Sn–H stretches of bromostannane with 3 quanta

In bromostannane (SMILES [Br][SnH3]), take 3 Sn–H bonds that share their Sn atom, and no other motion. With Δrᵢ a bond's extension and Morse parameters a = 1.33 Å⁻¹, let xᵢ = aᵢΔrᵢ ∈ ℝ, pᵢ = −i∂/∂xᵢ and yᵢ = 1 − exp(−xᵢ). Masses, angles and B3LYP/def2-SVP force constants, rounded, give in cm⁻¹

H = 29.8(p₁² + p₂² + p₃²) − 0.19(p₁p₂ + p₁p₃ + p₂p₃) + 31000(y₁² + y₂² + y₃²) − 130(y₁y₂ + y₁y₃ + y₂y₃).

With eigenvalues E₀ ≤ E₁ ≤ … counted by multiplicity, enclose the cluster E₁₀ to E₁₉, in which the bonds share 3 quanta. All claims are about this model, not about experiment.

Bounds, including derived ones and the highest Ritz value, are rounded outwards (lower ones down, upper ones up), and the fraction paid for each cross term is rounded up. Percentages come from the printed numbers.

Uncoupled, the Morse levels are 1922.290(v + ½) − 29.8(v + ½)². In products of those states the cluster's diagonal energies are 8269.9 for |300⟩, |030⟩, |003⟩; 8388.8 for |210⟩, |201⟩, |120⟩, |102⟩, |021⟩, |012⟩; 8448.3 for |111⟩. Moving one quantum gives elements such as ⟨300|H|210⟩ = −8.0, ⟨210|H|201⟩ = −4.8, ⟨210|H|120⟩ = −9.2 and ⟨210|H|111⟩ = −6.7; for harmonic bonds 1 and 2 with a single quantum it would be −0.095·32.25 − 65/32.25 = −5.1, where 32.25 is √(31000/29.8). The eigenvalues of this block are the usual local-mode estimate, and are not bounds.

To count levels, pay for each cross term out of its two squares (2|ab| ≤ a² + b²). That leaves 0.992 of the pᵢ² terms and 0.994 of the yᵢ² terms, so H is at least a sum of Morse oscillators with levels 1908.833(v + ½) − 29.5616(v + ½)². It gives E₁₀ ≥ 8212.8, which is 55.8 too low. But it has just 20 states with at most 3 quanta, and the lowest of the others, |004⟩, proves E₂₀ ≥ 9885.1.

That is 1433 above the highest Ritz value in those 20 products, 8451.83, so Temple's inequality, with that Ritz vector's variance, gives E₁₉ ≥ 8451.79. For the other levels it would divide by spacings inside the cluster. Lehmann's method needs only the outer gap: if (H − λ)(H − 9885.1) is negative on a j-dimensional space, then E_(20−j) > λ. The table gives the distance between Lehmann's and Ritz's bounds before rounding (but with their floating-point margins), for three levels and for the widest in the cluster, which is also given relative to the cluster's spread of 183.

quanta in the basis | functions | E₀ | E₁₀ | E₁₉ | widest | widest/spread | time
≤ 3 | 20 | 1.9×10⁻⁶ | 0.014 | 0.022 | 0.029 | 0.016% | 60 ms
≤ 5 | 56 | 2.0×10⁻⁷ | 0.00061 | 0.00064 | 0.0016 | 0.00087% | 100 ms
≤ 7 | 120 | 2.2×10⁻⁷ | 8.2×10⁻⁶ | 5.6×10⁻⁶ | 1.4×10⁻⁵ | 7.7×10⁻⁶% | 300 ms
≤ 9 | 220 | 3.5×10⁻⁷ | 2.6×10⁻⁷ | 1.7×10⁻⁷ | 3.1×10⁻⁷ | 1.7×10⁻⁷% | 1.0 s

The best enclosures are 2860.99048 ≤ E₀ ≤ 2860.99049 and the following. The last column is the Ritz state's weight on products with all quanta in one bond, uncertified.

level | enclosure | block's eigenvalue | which is | weight
E₁₀ | [8268.57197, 8268.57198] | 8268.57685 | too high | 0.99
E₁₁, E₁₂ | [8268.84964, 8268.84965] | 8268.85703 | too high | 0.99
E₁₃ | [8372.40150, 8372.40151] | 8372.4150 | too high | 0.01
E₁₄, E₁₅ | [8381.54082, 8381.54083] | 8381.5553 | too high | 0.005
E₁₆, E₁₇ | [8397.14930, 8397.14931] | 8397.15809 | too high | 0.004
E₁₈ | [8403.04343, 8403.04344] | 8403.05222 | too high | 0.00
E₁₉ | [8451.80589, 8451.80591] | 8451.8179 | too high | 0.0002

The same calculation encloses the lower clusters. The lowest 3 levels of a cluster span [14.531, 14.532] with 1 quantum, [3.0997, 3.0998] with 2 and [0.27766, 0.27768] with 3. So for these Sn–H bonds the span provably shrinks from 1 to 3 quanta.

Gaps and ratios use the printed bounds unless stated. Intermediate decimals and uncertified values are each rounded from full precision.